Ground-state conditions on ⟨Z⟩ for the spin-1/2 XY model in a field on the square lattice, h = 2.5

Spins 1/2 with Pauli matrices X, Y, Z sit on the infinite square lattice. Its 2D cell has one site (A), and A(1,0) is A shifted by (1,0) cells. Each cell's two bonds are equivalent, with J = 1: A–A(1,0), A–A(0,1).
H = Σ J (XᵢXⱼ + YᵢYⱼ) − h Σ Zᵢ counts each bond once, with h = 2.5. Bound m, the mean of ⟨Z⟩ over the sites, from both sides, for every periodic state that has the least energy per site, e.

Bounds and ranges are rounded outwards (lower ends down, upper ends up), and a tiny safety margin can shift even round values. Widths and percentages come from the printed numbers.

Let t be the mean of ⟨XX + YY⟩ over the bonds and m that of ⟨Z⟩ over the sites. Then e = 2t − 2.5 m. Averaged over spin rotations about z, a bond has ⟨XX⟩ = ⟨YY⟩ = t/2. A ground state is stationary, ⟨[H, O]⟩ = 0 for any local O. It is also stable, ⟨P†[H, P]⟩ ≥ 0, as no local operator P can lower its energy (Bratteli–Kishimoto–Robinson). Both conditions are linear in the state, so they survive averaging over symmetries.

Call A site 0 and its neighbours A(1,0), A(−1,0), A(0,1), A(0,−1) sites 1 to 4. Then
  [H, X₀]/2i = −2.5 Y₀ − Z₀Y₁ − Z₀Y₂ − Z₀Y₃ − Z₀Y₄
  [H, Y₀]/2i = 2.5 X₀ + Z₀X₁ + Z₀X₂ + Z₀X₃ + Z₀X₄
For P = aX₀ + ibY₀, stability reads a²(2.5 m − 2t) + 2ab(−2.5) + b²(2.5 m − 2t) ≥ 0 for all real a and b. In particular a = ±b gives 5m − 4t − 5 ≥ 0 and 5m − 4t + 5 ≥ 0.

Any state bounds e from above. These repeat a unit along the given cell vectors, perhaps with commuting or disjoint gates on top, so that interval arithmetic can evaluate them on the infinite lattice.
optimized unit | repeated by | e ≤
two unentangled spins | (1,1) (1,−1) | −2.7812
two spins with 4 commuting gates exp(−iθSᶻSᶻ), one a bond, in local axes | (1,1) (1,−1) | −2.8399
one 16-site cluster | (4,0) (0,4) | −2.8371
one 16-site cluster joined by three 4-site gates | (4,0) (0,4) | −2.8563

The matrix ⟨P†Q⟩ over any list of operators is positive semidefinite in every state. A ground state averaged over symmetries keeps its energy, so entries can be equated under translations and 8 point operations, and many vanish or coincide by spin symmetries and time reversal. Optimizing over the remaining entries, or moments, is a semidefinite program, whose dual certificate is verified in interval arithmetic. The list is centred on A, with 1 included, and reach is the sum of an operator's sites' distances from the centre, in bonds. This positivity uses X, Y, Z to reach 4 (123); H's own bond strings to reach 5 (72); other Pauli strings on bonds to reach 3 (112); products of spins two steps apart to reach 2 (126). Stability uses X, Y, Z to reach 4 (123); bond strings to reach 1 (36). The equations come from those short products O of two listed operators whose commutator needs no new moment. Each row minimizes and maximizes m, and also e where no trial energy is assumed.
row | constraints | moments | equations | m | width, of the possible 2 | e | seconds for m
1 | positivity, and e at most the unentangled state's | 565 | 0 | 0.300 to 0.784 | 24% | ≥ −2.9014 | 4
2 | positivity, and e at most the best trial state's | 565 | 0 | 0.390 to 0.687 | 15% | ≥ −2.9014 | 4
3 | positivity and stationarity, with no trial state | 565 | 12 | −1.000 to 1.000 | 100% | −2.9009 to 2.9009 | 2
4 | row 3, and stability for P on one site | 565 | 12 | 0.111 to 1.000 | 44% | −2.9009 to −2.4999 | 4
5 | row 3, and stability for sums of one-site operators | 604 | 12 | 0.320 to 0.851 | 27% | −2.9009 to −2.4999 | 4
6 | row 5, with bond strings in those sums | 824 | 39 | 0.412 to 0.847 | 22% | −2.9009 to −2.4999 | 5
7 | row 6 without stationarity | 824 | 0 | 0.398 to 0.847 | 22% | −2.9014 to −2.4999 | 6
8 | row 6, and e at most the best trial state's | 824 | 39 | 0.445 to 0.649 | 10% | ≥ −2.9009 | 4
9 | row 8 with longer lists | 2305 | 130 | 0.468 to 0.630 | 8.1% | ≥ −2.8906 | 41

Row 9 takes X, Y, Z to reach 5 (183); H's own bond strings to reach 7 (128); three-spin products to reach 2 (162) for positivity and X, Y, Z to reach 5 (183); bond strings to reach 3 (144) for stability. The trial energy alone (row 2) leaves a window of 0.297, stability and stationarity alone (row 6) leave 0.435, and together (row 8) they leave 0.204. With no wavefunction at all, the conditions prove e ≤ −2.4999, which is weaker than even the unentangled state.

The rows' certificates aren't printed. Row 9 gives the best lower bound on e, and a trial state the best upper one. So −2.8906 ≤ e ≤ −2.8563, which is 0.0751 to 0.1094 below the unentangled state's −2.7812. Diagonalizing 16 sites with periods (4,0) (0,4) gives an uncertified −2.9065, which the lower bound rules out for the infinite lattice.
The result is 0.468 ≤ m ≤ 0.630, from row 9. The unentangled state has 0.625, and the best trial state has 0.556. Row 8 also bounds other symmetry-averaged means:
mean | proved range
t | −0.871 to −0.616
XX on A–A(1,1) (2 steps apart) | 0.284 to 0.394
XX on A–A(2,0) (2 steps apart) | 0.252 to 0.388
XX on A–A(2,1) (3 steps apart) | −0.380 to −0.232
XX on A–A(3,0) (3 steps apart) | −0.421 to −0.168
XX on A–A(2,2) (4 steps apart) | 0.164 to 0.425

At other fields, row 6 needs no trial state to give:
h | m | e | width of e's range, relative to its lower end
1 | −0.071 to 0.644 | −2.3526 to −1.0100 | 57%
1.5 | 0.081 to 0.732 | −2.4801 to −1.4999 | 40%
2 | 0.251 to 0.788 | −2.6621 to −1.9999 | 25%
3 | 0.565 to 0.913 | −3.2003 to −2.9999 | 6.3%
3.5 | 0.724 to 0.984 | −3.5647 to −3.4999 | 1.8%
4.5 | 0.999 to 1.000 | −4.5001 to −4.4999 | 0.0044%